Lower bounds from smaller clusters, for charges (+4, −2, −3, +1) of masses (∞, 2, 2, 1) in a plane

Four point charges move in a continuous plane, with H = Σ pᵢ²/2mᵢ + Σᵢ<ⱼ qᵢqⱼ/rᵢⱼ and ħ = 1. Particles 1 to 4 have charges +4, −2, −3, +1 and masses ∞, 2, 2, 1. E is the bottom of the spectrum. Labels such as 12 name groups of particles. Bound E by splitting H.

Bounds are rounded outwards (lower ones down, upper ones up). Gaps, and percentages of them, come from the printed numbers.

If H is split into pieces, E is at least the sum of their ground energies. An attraction −g/r with kinetic energy νk²/2, where the momentum k is conjugate to the separation, has the ground energy −2g²/ν. An isolated pair has ν = 1/mᵢ + 1/mⱼ:
attracting pairs | g | ν | energy alone
12 | 8 | 0.5 | −256
13 | 12 | 0.5 | −576
24 | 2 | 1.5 | −16/3
34 | 3 | 1.5 | −12

Drop the repulsions (14, 23) and divide each particle's kinetic energy equally among its attractions. Rounded down, the pairs get ν₁₂ = ν₁₃ = 0.25; ν₂₄ = ν₃₄ = 0.75, so E ≥ −2[64/0.25 + 144/0.25 + 4/0.75 + 9/0.75] ≥ −1698.7. Better, particle 2 gives all to 12; 3 gives all to 13; 4 gives 0.4 to 24 and 0.6 to 34. Then ν₁₂ = ν₁₃ = 0.5; ν₂₄ = 0.4; ν₃₄ = 0.6, and E ≥ −2[64/0.5 + 144/0.5 + 4/0.4 + 9/0.6] = −882.0. Letting each k mix in the other particles' momenta was found to gain under 2%.

A triple can also keep part of a repulsion. Each takes a positive part of the kinetic form, which fixes its three ν (rounded here, with their shares of the isolated values; the rest of each is spent in triples that lack that pair). Its energy is at least inf (hφ)/φ for its Hamiltonian h and any φ > 0 (Barta). Here log φ is a polynomial of 255 terms in compactified distances, and Bernstein expansions verify the infimum. With optimized shares:
123: potential −7.6/r₁₂ − 11.16/r₁₃ + 6/r₂₃, with ν₁₂ = 0.4579 (92%), ν₁₃ = 0.4638 (93%), ν₂₃ = 0.9137 (91%). Its pair 13 alone would have −537.1, and the triple is above −573.80.
124: potential −0.4/r₁₂ − 2/r₂₄ + 1.2/r₁₄, with ν₁₂ = 0.04180 (8.4%), ν₂₄ = 0.81722 (54%), ν₁₄ = 0.64301 (64%). Its pair 24 alone would have −9.789, and the triple is above −10.01.
134: potential −0.84/r₁₃ − 3/r₃₄ + 2.8/r₁₄, with ν₁₃ = 0.03619 (7.2%), ν₃₄ = 0.45726 (30%), ν₁₄ = 0.34586 (35%). Its pair 34 alone would have −39.36, and the triple is above −40.09.
No attraction goes to 234. So E ≥ −573.80 − 10.01 − 40.09 ≥ −623.9.

From above, 200 correlated Gaussians give E ≤ −618.4, in ball arithmetic. Relative to that energy:
pieces | E ≥ | gap | seconds
pairs, equal shares | −1698.7 | 175% | –
pairs, tuned shares | −882.0 | 43% | –
triples | −623.9 | 0.89% | 67
Thus −623.9 ≤ E ≤ −618.4, from the row for triples. Triples close 98% of the gap that pairs leave.

The rest is uncertified. The triples' own trial energies add up to −619.2, so up to about 85% of their gap comes from bounding them, and the rest from the splitting. With the repulsions dropped, the best triples would give about −875. In the Gaussian state the repulsion is 14.7 (14) and 153 (23), or 64% of the pairs' gap of 263.6. Each triple's mean in that state exceeds its bound. The last column is the loss, relative to |E|, of the best splitting without that triple and its copies.
triple | mean | excess, over all copies | loss without it
123 | −570.65 | 3.15 | 34%
124 | −8.91 | 1.10 | 0.87%
134 | −38.85 | 1.24 | 2.9%

The relaxations' optimal ⟨1/r⟩, beside the Gaussian state's:
pairs | coupling | triples' optimum | Gaussians
12 | −8 | 36 | 35.9
13 | −12 | 91 | 91.5
14 | +4 | 4.2 | 3.68
23 | +6 | 25 | 25.5
24 | −2 | 5.2 | 3.79
34 | −3 | 4.6 | 3.71